Casimir bounds for a Heisenberg magnet in a field on the complete bipartite graph of 3 + 3 sites

Site i has spin sᵢ and spin vector Sᵢ (ħ = 1). Enclose the lowest eigenvalue E₀ of
  (a) H = S₁·S₄ + S₁·S₅ + S₁·S₆ + S₂·S₄ + S₂·S₅ + S₂·S₆ + S₃·S₄ + S₃·S₅ + S₃·S₆ − (5/2)Σᵢ Sᵢᶻ, with all spins 1
  (b) H = S₁·S₄ + S₁·S₅ + S₁·S₆ + S₂·S₄ + S₂·S₅ + S₂·S₆ + S₃·S₄ + 2S₃·S₅ + S₃·S₆ − 10Σᵢ Sᵢᶻ, with all spins 2

Bounds are rounded outwards (lower ones down, upper ones up). Percentages come from the rounded numbers as printed.

(a) Giving each term its own lowest eigenvalue, E₀ ≥ −33. Larger blocks can do better, and the addition of angular momenta solves some of them.

If the spins of two groups of sites add up to p ≥ q, the scalar product of their spin vectors is at least −q(p + 1). Two groups of sites whose spins add up to p and q have, at total spin S, a scalar product of at least [S(S+1) − p(p+1) − q(q+1)]/2. When a block's field μ equals one of its allowed values of S, S(S+1)/2 − μS is least there. Allowing single bonds to take shares of the field, write H as the sum of the left sides in
  S₁·S₄ − (S₁ + S₄)ᶻ ≥ (2 − 2·2)/2 − 1 = −2
  (1/2)S₁·S₅ ≥ −(1/2)·1·2 = −1
  (1/2)[S₁·S₅ − (S₁ + S₅)ᶻ] ≥ (1/2)[(2 − 2·2)/2 − 1] = −1
  S₁·S₆ − (S₁ + S₆)ᶻ ≥ −2
  (1/2)S₂·S₄ ≥ −1
  (1/2)[S₂·S₄ − (S₂ + S₄)ᶻ] ≥ −1
  S₂·S₅ − (S₂ + S₅)ᶻ ≥ −2
  S₂·S₆ − (S₂ + S₆)ᶻ ≥ −2
  S₃·S₄ − (S₃ + S₄)ᶻ ≥ −2
  S₃·S₅ − (S₃ + S₅)ᶻ ≥ −2
  (1/2)S₃·S₆ ≥ −1
  (1/2)[S₃·S₆ − (S₃ + S₆)ᶻ] ≥ −1
The shared terms add up: −1 − 1/2 − 1 = −5/2 for S₁ᶻ, S₄ᶻ; 1/2 + 1/2 = 1 for S₁·S₅, S₂·S₄, S₃·S₆; −1/2 − 1 − 1 = −5/2 for S₅ᶻ, S₂ᶻ; −1 − 1 − 1/2 = −5/2 for S₆ᶻ, S₃ᶻ. So E₀ ≥ −18.

Allowing stars (a site with some of its neighbours), write H as the sum of the left sides in
  (5/6)[S₁·S₄ − (S₁ + S₄)ᶻ] ≥ (5/6)[(2 − 2·2)/2 − 1] = −5/3
  (5/6)[S₁·S₅ − (S₁ + S₅)ᶻ] ≥ −5/3
  (5/6)[S₁·S₆ − (S₁ + S₆)ᶻ] ≥ −5/3
  (5/6)[S₂·S₄ − (S₂ + S₄)ᶻ] ≥ −5/3
  (5/6)[S₂·S₅ − (S₂ + S₅)ᶻ] ≥ −5/3
  (5/6)[S₂·S₆ − (S₂ + S₆)ᶻ] ≥ −5/3
  (5/6)[S₃·S₄ − (S₃ + S₄)ᶻ] ≥ −5/3
  (5/6)[S₃·S₅ − (S₃ + S₅)ᶻ] ≥ −5/3
  (5/6)[S₃·S₆ − (S₃ + S₆)ᶻ] ≥ −5/3
  (1/6)S₁·(S₄ + S₅ + S₆) ≥ −(1/6)·1·4 = −2/3
  (1/6)S₂·(S₄ + S₅ + S₆) ≥ −2/3
  (1/6)S₃·(S₄ + S₅ + S₆) ≥ −2/3
Here 5/6 + 1/6 = 1 for S₁·S₄, S₁·S₅, S₁·S₆, S₂·S₄, S₂·S₅, S₂·S₆, S₃·S₄, S₃·S₅, S₃·S₆; −5/6 − 5/6 − 5/6 = −5/2 for S₁ᶻ, S₄ᶻ, S₅ᶻ, S₆ᶻ, S₂ᶻ, S₃ᶻ. So E₀ ≥ −17.

Allowing bipartite blocks (two groups with every bond between them), write H as the sum of the left sides in
  (1/2)[(S₁ + S₂ + S₃)·(S₄ + S₅ + S₆) − 2(S₁ + S₂ + S₃ + S₄ + S₅ + S₆)ᶻ] ≥ (1/2)[(6 − 2·12)/2 − 4] = −13/2
  (1/2)[(S₁ + S₂ + S₃)·(S₄ + S₅ + S₆) − 3(S₁ + S₂ + S₃ + S₄ + S₅ + S₆)ᶻ] ≥ (1/2)[(12 − 2·12)/2 − 9] = −15/2
Here 1/2 + 1/2 = 1 for S₁·S₄, S₁·S₅, S₁·S₆, S₂·S₄, S₂·S₅, S₂·S₆, S₃·S₄, S₃·S₅, S₃·S₆; −(1/2)·2 − (1/2)·3 = −5/2 for S₁ᶻ, S₂ᶻ, S₃ᶻ, S₄ᶻ, S₅ᶻ, S₆ᶻ. So E₀ ≥ −14.

For an upper bound, take the state with
  S₄ + S₅ + S₆ (spin 3) and S₁ + S₂ + S₃ (spin 3) coupled to spin 2 up, with scalar product −9 and ⟨S₁ᶻ⟩ = ⟨S₂ᶻ⟩ = ⟨S₃ᶻ⟩ = ⟨S₄ᶻ⟩ = ⟨S₅ᶻ⟩ = ⟨S₆ᶻ⟩ = 1/3
In a group of sites at its largest spin p, Sᵢ acts as sᵢ/p times the group's spin, and an inner bond gives sᵢsⱼ. The moments follow from a rule: if spins p and q are coupled to total spin S with Sᶻ = S, the first has the mean z component [S(S+1) + p(p+1) − q(q+1)]/(2S + 2). This gives ⟨H⟩ = −1 − 1 − 1 − 1 − 1 − 1 − 1 − 1 − 1 − (5/2)·2 = −14. The bounds meet, so E₀ = −14.

(b) Term by term, E₀ ≥ −180.

Allowing single bonds to take shares of the field, write H as the sum of the left sides in
  S₁·S₄ − 4(S₁ + S₄)ᶻ ≥ (20 − 2·6)/2 − 16 = −12
  S₁·S₅ − 3(S₁ + S₅)ᶻ ≥ (12 − 2·6)/2 − 9 = −9
  S₁·S₆ − 3(S₁ + S₆)ᶻ ≥ −9
  S₂·S₄ − 3(S₂ + S₄)ᶻ ≥ −9
  S₂·S₅ − 3(S₂ + S₅)ᶻ ≥ −9
  S₂·S₆ − 4(S₂ + S₆)ᶻ ≥ −12
  S₃·S₄ − 3(S₃ + S₄)ᶻ ≥ −9
  2[S₃·S₅ − 2(S₃ + S₅)ᶻ] ≥ 2[(6 − 2·6)/2 − 4] = −14
  S₃·S₆ − 3(S₃ + S₆)ᶻ ≥ −9
Here −1·4 − 1·3 − 1·3 = −10 for S₁ᶻ, S₄ᶻ; −1·3 − 1·3 − 2·2 = −10 for S₅ᶻ; −1·3 − 1·4 − 1·3 = −10 for S₆ᶻ; −1·3 − 1·3 − 1·4 = −10 for S₂ᶻ; −1·3 − 2·2 − 1·3 = −10 for S₃ᶻ. So E₀ ≥ −92. Allowing stars gains nothing.

Allowing bipartite blocks, write H as the sum of the left sides in
  (7/5)[S₃·S₅ − 2(S₃ + S₅)ᶻ] ≥ (7/5)[(6 − 2·6)/2 − 4] = −49/5
  (1/5)[S₃·(S₄ + S₆) − 4(S₃ + S₄ + S₆)ᶻ] ≥ (1/5)[(20 − 6 − 20)/2 − 16] = −19/5
  (1/5)[S₃·(S₄ + S₆) − 5(S₃ + S₄ + S₆)ᶻ] ≥ (1/5)[(30 − 6 − 20)/2 − 25] = −23/5
  (1/5)[S₅·(S₁ + S₂) − 4(S₁ + S₂ + S₅)ᶻ] ≥ −19/5
  (1/5)[S₅·(S₁ + S₂) − 5(S₁ + S₂ + S₅)ᶻ] ≥ −23/5
  (2/5)[(S₁ + S₂)·(S₄ + S₆) − 7(S₁ + S₂ + S₄ + S₆)ᶻ] ≥ (2/5)[(56 − 2·20)/2 − 49] = −82/5
  (3/5)[(S₁ + S₂ + S₃)·(S₄ + S₅ + S₆) − 9(S₁ + S₂ + S₃ + S₄ + S₅ + S₆)ᶻ] ≥ (3/5)[(90 − 2·42)/2 − 81] = −234/5
Here 7/5 + 3/5 = 2 for S₃·S₅; −(7/5)·2 − (1/5)·4 − (1/5)·5 − (3/5)·9 = −10 for S₃ᶻ, S₅ᶻ; 1/5 + 1/5 + 3/5 = 1 for S₃·S₄, S₃·S₆, S₁·S₅, S₂·S₅; −(1/5)·4 − (1/5)·5 − (2/5)·7 − (3/5)·9 = −10 for S₄ᶻ, S₆ᶻ, S₁ᶻ, S₂ᶻ; 2/5 + 3/5 = 1 for S₁·S₄, S₁·S₆, S₂·S₄, S₂·S₆. So E₀ ≥ −449/5 = −89.8.

For an upper bound, take coherent spins in a plane that contains the field, with sites 1 to 6 at 330°, 330°, 300°, 30°, 60°, 30° from the field. Each bond gives its coupling times sᵢsⱼ times a cosine, and each site its field term with sᵢ times a cosine. Leaving out any zeros, ⟨H⟩ = 4·(1/2) + 4·(1/2) + 4·(1/2) + 4·(1/2) + 8·(−1/2) − 20·(√3/2) − 20·(√3/2) − 20·(1/2) − 20·(√3/2) − 20·(1/2) − 20·(√3/2) = −16 − 40√3 ≤ −85.2820.

Hence −89.8 ≤ E₀ ≤ −85.2820, a gap of 5.3% of the trial energy's depth below the spectrum's mean (at 0).